Building a superpotential for the Yukawa (Debye–Hückel) potential, one function at a time

In the continuum in three dimensions, H = −½∇² + V(r) in atomic units, with V(r) = −e^(−0.05r)/r. Bound the lowest level E with ℓ = 0 and with ℓ = 1 by factorizing H. Errors are relative to the binding energy.

Bounds are rounded outwards (lower ones down, upper ones up). Errors come from the printed numbers, unless stated otherwise.

For ℓ = 0 and any φ(r), let A = d/dr − 1/r + φ. On reduced radial functions H = ½A†A + L, where L = V + ½(φ′ + 2φ/r − φ²), so E ≥ inf L (Barta), as A†A ≥ 0. If the solution of Au = 0 has a finite norm and energy, it gives the upper bound ⟨L⟩. Maximizing inf L is a convex problem. Of 27 candidate terms, each step adds the one that does best and can be rounded and proved in interval arithmetic, with near ties going to the shorter formula. A few of the others, picked by rank, are compared with it, using unrounded and uncertified optima. The tables give each step's bounds, L at a few radii, and the time to round and prove the lower bound. Errors are measured from the middle of the node count's interval.

1. Alone, a constant leaves an error of 11%. Using 1/(5 + r) instead would make it 1.7 times as large, and using e^(−0.2r) instead would make it 2.1 times as large. With φ = 1, L = 1/r − 0.5 − e^(−0.05r)/r ≥ −0.5, tightest at r = ∞. Here u = r exp(−r).
2. Adding 1/(5 + r) removes 93% of the error. That gain would be 99% as large with e^(−0.2r), 54% with 1/r and under 1% with r e^(−r). With φ = 0.954 + 0.27/(5 + r), L = 0.954/r − 0.455058 − e^(−0.05r)/r + 0.27/(r(5 + r)) − 0.25758/(5 + r) − 0.17145/(5 + r)² ≥ −0.4551, tightest at r ≈ 0.93 and ∞. Here u = r (5 + r)^(−0.27) exp(−0.954r).
3. Adding r e^(−0.2r) removes 97% of the error. That gain would be 97% as large with r/(25 + r²), 88% with r/√(4 + r²) and under 1% with 1/r. With φ = 0.9506 + 0.2471/(5 + r) + 0.0085r e^(−0.2r), L = 0.9506/r − 0.45182018 − e^(−0.05r)/r + 0.01275e^(−0.2r) − 0.0089301r e^(−0.2r) + 0.2471/(r(5 + r)) − 0.23489326/(5 + r) − 0.000036125r²e^(−0.4r) − 0.00210035r e^(−0.2r)/(5 + r) − 0.154079205/(5 + r)² ≥ −0.451906, tightest at r ≈ 1.6.
4. Adding r/√(4 + r²) removes 58% of the error. That gain would be 82% as large with r e^(−0.25r²). With φ = 0.955 + 0.225/(5 + r) + 0.0101r e^(−0.2r) − 0.00445r/√(4 + r²), φ′ = −0.225/(5 + r)² + 0.00202(5 − r)e^(−0.2r) − 0.0178/(4 + r²)^(3/2) and L ≥ −0.451854, tightest at r ≈ 0.71 and 2.3.

A validated node count gives −0.451816429 < E < −0.451816428.
step | lower | error | upper | error | L(0.2) | L(0.67) | L(1.3) | L(2.4) | L(5) | time
1 | −0.5 | 11% | −0.4518143 | 0.00047% | −0.450 | −0.451 | −0.452 | −0.453 | −0.456 | 3 ms
2 | −0.4551 | 0.73% | −0.451805 | 0.0025% | −0.4316 | −0.4542 | −0.4543 | −0.4498 | −0.4421 | 20 ms
3 | −0.451906 | 0.020% | −0.45181626 | 0.000037% | −0.451888 | −0.451866 | −0.451897 | −0.451803 | −0.44979 | 60 ms
4 | −0.451854 | 0.0083% | −0.451816372 | 0.000013% | −0.451779 | −0.451852 | −0.451834 | −0.451851 | −0.45053 | 90 ms

Refitting without one term multiplies the final unrounded error by 59 (a constant), 47 (1/(5 + r)), 13 (r e^(−0.2r)) and 2.4 (r/√(4 + r²)).

For ℓ = 1, L = V + ½(φ′ + 4φ/r − φ²).

1. Alone, 1/(20 + r) leaves an error of 12%. Using e^(−0.05r) instead would make it 1.2 times as large, and using 1/√r instead would make it 3.9 times as large. With φ = 12/(20 + r), L = −e^(−0.05r)/r + 24/(r(20 + r)) − 78/(20 + r)² ≥ −0.0902, tightest at r ≈ 4.0. Here u = r² (20 + r)⁻¹².
2. Adding r/√(100 + r²) removes 97% of the error. That gain would be 99.6% as large with r e^(−0.05r). With φ = 10.09/(20 + r) + 0.19r/√(100 + r²), L = −e^(−0.05r)/r + 0.475/√(100 + r²) + 20.18/(r(20 + r)) − 0.01805r²/(100 + r²) − 1.9171r/((20 + r)√(100 + r²)) − 55.94905/(20 + r)² − 0.095r²/(100 + r²)^(3/2) ≥ −0.08102, tightest at r ≈ 6.1. Here u = r² (20 + r)^(−10.09) exp(−0.19√(100 + r²)).
3. Adding a constant removes 86% of the error. That gain would be 56% as large with r e^(−0.01r²). With φ = 2.7/(20 + r) + 0.0326r/√(100 + r²) + 0.36684, φ′ = −2.7/(20 + r)² + 3.26/(100 + r²)^(3/2) and L ≥ −0.080779, tightest at r ≈ 2.9 and 7.9.

A validated node count gives −0.0807403871 < E < −0.0807403870.
step | lower | error | upper | error | L(1) | L(2.8) | L(4.8) | L(7.5) | L(10) | time
1 | −0.0902 | 12% | −0.0797 | 1.3% | 0.0148 | −0.0846 | −0.0891 | −0.0784 | −0.0673 | 8 ms
2 | −0.08102 | 0.35% | −0.0807329 | 0.0093% | −0.07924 | −0.08092 | −0.08094 | −0.08084 | −0.07953 | 30 ms
3 | −0.080779 | 0.048% | −0.080740362 | 0.000031% | −0.07970 | −0.080776 | −0.080751 | −0.080777 | −0.080746 | 60 ms

At step 3 the dual optimum (uncertified), the lowest-energy distribution that these terms can't rule out, puts probabilities 0.5561, 0.4434 and 0.0005 at r ≈ 2.94, 7.96 and 144. Its ⟨r⟩ ≈ 5.24 and ⟨V⟩ ≈ −0.201 compare with the true 5.13 and −0.200.

These factorizations alone put the excitation energy between 0.371037 and 0.371114.